A wire network of eight cells at flux 1/3 per square

· · 1 · · ·
· · 1 2 · ·
3 4 5 6 7 8
6 6 6 6 · ·

Equal digits mark the unit squares of one cell, and thin wires follow the cells' outlines. With f = 1/3 flux quanta per square, bound the lowest eigenvalue λ of (−i d/ds − a)², where a is the vector potential along a wire and junctions are Kirchhoff. In a superconductor, λ sets the Little–Parks shift of Tc.

Bounds are rounded outwards (lower ones down, upper ones up). Percentages come from the printed bounds.

From the picture's lower left corner, the junctions are at A(3, 3), B(1, 2), C(2, 2), D(3, 2), E(4, 2), F(5, 2), G(0, 1), H(1, 1), I(2, 1), J(4, 1), K(5, 1). A ring of length P whose flux is δ from an integer costs at least (2πδ/P)². Share out each wire's kinetic energy among rings:

cells enclosed | wires | P | flux | level | share | share×level ≥
1 | AC AD CD | 6 | 2/3 | π²/81 | 1/4 | 0.0304
2 | AD AE DE | 4 | 1/3 | π²/36 | 1/4 | 0.0685
3 | BG BH GH | 4 | 1/3 | π²/36 | 1/4 | 0.0685
4 | BC BH CI HI | 4 | 1/3 | π²/36 | 1/4 | 0.0685
5 | CD CI DI | 4 | 1/3 | π²/36 | 1/4 | 0.0685
6 | DE DI EJ GH GJ HI | 12 | 5/3 | π²/324 | 3/4 | 0.0228
8 | FK FK′ | 4 | 1/3 | π²/36 | 1/4 | 0.0685
7, 8 | EF EJ FK′ JK | 6 | 2/3 | π²/81 | 1/4 | 0.0304
2, 3, 4, 5, 6, 7 | AD AE BC BG CD EF FK GJ JK | 16 | 10/3 | π²/576 | 1/4 | 0.0042

No wire's shares may exceed 1 in all, and each wire collects share×level from every ring through it. The phase θ is for later.

wire | cells beside it | ℓ | θ = 2πf∫x dy | share used | cost per probability
AC | 1 | 4 | −2π/3 | 1/4 | 0.0304
AD | 1, 2 | 1 | −2π | 3/4 | 0.0304 + 0.0685 + 0.0042 = 0.1031
AE | 2 | 2 | −8π/3 | 1/2 | 0.0685 + 0.0042 = 0.0727
BC | 4 | 1 | 0 | 1/2 | 0.0685 + 0.0042 = 0.0727
BG | 3 | 2 | 0 | 1/2 | 0.0685 + 0.0042 = 0.0727
BH | 3, 4 | 1 | −2π/3 | 1/2 | 0.0685 + 0.0685 = 0.1370
CD | 1, 5 | 1 | 0 | 3/4 | 0.0304 + 0.0685 + 0.0042 = 0.1031
CI | 4, 5 | 1 | −4π/3 | 1/2 | 0.0685 + 0.0685 = 0.1370
DE | 2, 6 | 1 | 0 | 1 | 0.0685 + 0.0228 = 0.0913
DI | 5, 6 | 2 | −2π | 1 | 0.0685 + 0.0228 = 0.0913
EF | 7 | 1 | 0 | 1/2 | 0.0304 + 0.0042 = 0.0346
EJ | 6, 7 | 1 | −8π/3 | 1 | 0.0228 + 0.0304 = 0.0532
FK | 7, 8 | 1 | −10π/3 | 1/2 | 0.0685 + 0.0042 = 0.0727
FK′ | 8 | 3 | −4π | 1/2 | 0.0685 + 0.0304 = 0.0989
GH | 3, 6 | 1 | 0 | 1 | 0.0685 + 0.0228 = 0.0913
GJ | 6 | 6 | 8π/3 | 1 | 0.0228 + 0.0042 = 0.0270
HI | 4, 6 | 1 | 0 | 1 | 0.0685 + 0.0228 = 0.0913
JK | 7 | 1 | 0 | 1/2 | 0.0304 + 0.0042 = 0.0346

The cheapest wire bounds the whole, so λ ≥ 0.0270, set by GJ. From above, London's trial state has constant modulus. If its phase winds (1, 0, 0, 1, 0, 2, 0, 0) times around the cells, its loop currents 2πj obey Kirchhoff's equations, with lengths as resistances and winding − flux as the source:

6j₁ − j₂ − j₅ = 1 − 2/3
−j₁ + 4j₂ − j₆ = −1/3
4j₃ − j₄ − j₆ = −1/3
−j₃ + 4j₄ − j₅ − j₆ = 1 − 1/3
−j₁ − j₄ + 4j₅ − 2j₆ = −1/3
−j₂ − j₃ − j₄ − 2j₅ + 12j₆ − j₇ = 2 − 5/3
−j₆ + 4j₇ − j₈ = −1/3
−j₇ + 4j₈ = −1/3

Thus j ≈ (0.039880, −0.068721, −0.039943, 0.154991, −0.025331, 0.018570, −0.106159, −0.109873), and Σj×(right side) ≈ 0.23949. Times 4π², over the total length 31, this gives λ ≤ 0.3050. The windings (1, 0, 0, 0, 0, 2, 0, 0) give the next-lowest value, 0.3114.

Solving on each wire gives an exact count. The levels below k² number Σ⌊kℓ/π⌋ plus the negative pivots of the Hermitian matrix with diagonal Σ cot kℓ and off-diagonals −Σexp(iθ)/sin kℓ.

Here every kℓ is below π, so only the pivots count.

k | pivots, A to K | count
0.3813 | 3.59, 6.04, 6.05, 5.56, 6.79, 4.38, 2.24, 3.44, 3.00, 1.24, 0.0076 | 0
0.3814 | 3.59, 6.03, 6.05, 5.56, 6.79, 4.38, 2.23, 3.44, 3.00, 1.23, −0.015 | 1

The count gives 0.145389 ≤ λ ≤ 0.145466. The rings reach 19% of that upper bound, and London's exceeds it by 110%.

The three methods at this and other fields:

flux f | rings' bound, best shares | λ | London's bound | windings
1/16 | 0.0211 | 0.0394 to 0.0395 | 0.0468 | (0, 0, 0, 0, 0, 0, 0, 0)
1/8 | 0.0348 | 0.0582 to 0.0583 | 0.0662 | (0, 0, 0, 0, 0, 1, 0, 0)
3/16 | 0.0550 | 0.106 to 0.107 | 0.162 | (1, 0, 0, 0, 0, 1, 0, 0)
1/4 | 0.0583 | 0.131 to 0.132 | 0.204 | (1, 0, 0, 0, 0, 2, 0, 0)
1/3 | 0.0291 | 0.145389 to 0.145466 | 0.305 | (1, 0, 0, 1, 0, 2, 0, 0)
3/8 | 0.0364 | 0.146 to 0.147 | 0.329 | (1, 0, 0, 1, 0, 2, 0, 0)
1/2 | 0.0652 | 0.153 to 0.154 | 0.400 | (1, 0, 1, 0, 1, 2, 1, 0)